Ground-state bootstrap of a Kerr oscillator with two-photon driving

A bosonic mode a has, with no cut-off on the number of quanta,
  H = a†²a² + 2(a†² + a²) + 0.5(a†²a + a†a²).
Bound its lowest eigenvalue E₀ on both sides.

Bounds, including derived ones, are rounded outwards (lower ones down, upper ones up). Widths and growth factors come from the printed numbers, and keep two significant digits.

Means are taken in a ground state, averaged over complex conjugation, so they are real. The equation of motion is
  [a, H] = 2a†a² + a†a + 0.5a² + 4a†
For y(m, n) = ⟨a†ᵐaⁿ⟩, stationarity is the recursion
  2(m − n) y(m + 1, n + 1) + 0.5(m − 2n) y(m + 1, n) + 0.5(2m − n) y(m, n + 1) − 4n y(m + 1, n − 1) + (m − n)(m + n − 1) y(m, n) + 4m y(m − 1, n + 1) − 0.5n(n − 1) y(m, n − 1) + 0.5m(m − 1) y(m − 1, n) − 2n(n − 1) y(m, n − 2) + 2m(m − 1) y(m − 2, n) = 0
Some of its first cases, as ⟨[O, H]⟩ = 0, are
  O = a: 2⟨a†a²⟩ + 0.5⟨a²⟩ + ⟨a†a⟩ + 4⟨a⟩ = 0
  O = a²: 4⟨a†a³⟩ + ⟨a³⟩ + 2⟨a†a²⟩ + 2⟨a²⟩ + 8⟨a†a⟩ + ⟨a⟩ + 4 = 0
  O = a†a²: 2⟨a†²a³⟩ + 1.5⟨a†²a²⟩ − 4⟨a³⟩ + 10⟨a†a²⟩ + ⟨a†a⟩ + 4⟨a⟩ = 0
  O = a³: 6⟨a†a⁴⟩ + 1.5⟨a⁴⟩ + 3⟨a†a³⟩ + 6⟨a³⟩ + 12⟨a†a²⟩ + 3⟨a²⟩ + 12⟨a⟩ = 0
No operator lowers the ground energy, so ⟨O†[H, O]⟩ ≥ 0:
  O = a: −2⟨a†²a²⟩ − 1.5⟨a†a²⟩ − 4⟨a²⟩ ≥ 0
  O = a†: 2⟨a†²a²⟩ + 1.5⟨a†a²⟩ + 4⟨a²⟩ + 4⟨a†a⟩ + 2⟨a⟩ ≥ 0
  O = a†a: −0.5⟨a†a²⟩ − 8⟨a²⟩ ≥ 0
  O = a²: −4⟨a†³a³⟩ − 3⟨a†²a³⟩ − 8⟨a†a³⟩ − 2⟨a†²a²⟩ − ⟨a†a²⟩ − 4⟨a²⟩ ≥ 0
  O = a†²: 4⟨a†³a³⟩ + 3⟨a†²a³⟩ + 8⟨a†a³⟩ + 26⟨a†²a²⟩ + 15⟨a†a²⟩ + 20⟨a²⟩ + 32⟨a†a⟩ + 12⟨a⟩ + 4 ≥ 0

For a short certificate, H equals −4.53 + v†Gv, where the positive pivots of G's Gaussian elimination show that it is a sum of squares:
  v = (a², a†a, a, a†, 1), G = [0.891, 0, 0.236, 0, 1.84; 0, 0.109, 0.146, 0.118, −0.25; 0.236, 0.146, 0.261, 0.16, 0.153; 0, 0.118, 0.16, 0.13, −0.271; 1.84, −0.25, 0.153, −0.271, 4.4], pivots ≈ 0.89, 0.11, 0.0029, 9.7×10⁻⁴, 0.026
So E₀ ≥ −4.53.

By themselves, squares O†O with O above degree 2 add nothing, since their leading terms can't cancel. They count in the rows that impose both ⟨O†O⟩ ≥ 0 and ⟨O†[H, O]⟩ ≥ 0. The table has the least and greatest ⟨H⟩ that the constraints allow, for all O up to a degree, from exactly checked semidefinite duals. The width between them is relative to 0.0689, the best upper bound's gain over the best coherent state, whose energy is about −4.1290.

constraints | free moments | lower | upper | width | seconds
squares only | 8 | −4.3186 | none | — | 0.02
both, degree 2 | 7 | −4.3186 | −2.3344 | 29 | 0.04
both, degree 3 | 10 | −4.2246 | −4.1438 | 1.2 | 0.07
both, degree 4 | 13 | −4.1979484 | −4.1546 | 0.63 | 0.1
both, degree 5 | 16 | −4.1979470488 | −4.19750 | 0.0065 | 0.2
both, degree 6 | 19 | −4.1979470488 | −4.1979470487 | 1.5×10⁻⁹ | 0.6

A trial state with 70 oscillator states gives E₀ ≤ −4.1979470487. With constraints left out at degree 5, and a looser tolerance that alone can cost up to 7×10⁻¹⁰, each bound's distance from the opposite end of the best interval, [−4.1979470488, −4.1979470487], grows by the factor in brackets:

restriction | lower | upper
O above degree 2 only annihilates | −4.2073 (×9.4×10⁷) | −4.1426 (×120)
O above degree 2 has at most one creation operator | −4.19794794 (×8900) | −4.1543 (×98)
⟨O†[H, O]⟩ ≥ 0 only to degree 4, stationarity kept | −4.1979470493 (×6.0) | −4.1573 (×91)
⟨O†O⟩ only to degree 4 | −4.1979470492 (×5.0) | −4.1779 (×45)

With ⟨H⟩ at most the trial state's energy, the constraints bound other means, beside uncertified values.

mean of | certified at degree 5 | an optimum with squares only
a†a | [2.02895, 2.02896] | 1.98
a†²a² | [4.15076, 4.15077] | 4.29
a† + a | [−0.16568, −0.16567] | −0.033
a†² + a² | [−3.99995, −3.99994] | −4.08

The best coherent state, rounded to a = −0.1 + 1.4i, gives E₀ ≤ −4.1161. The ratio ⟨a†²a²⟩/⟨a†a⟩² is in [1.0082, 1.0083], so the quanta are bunched.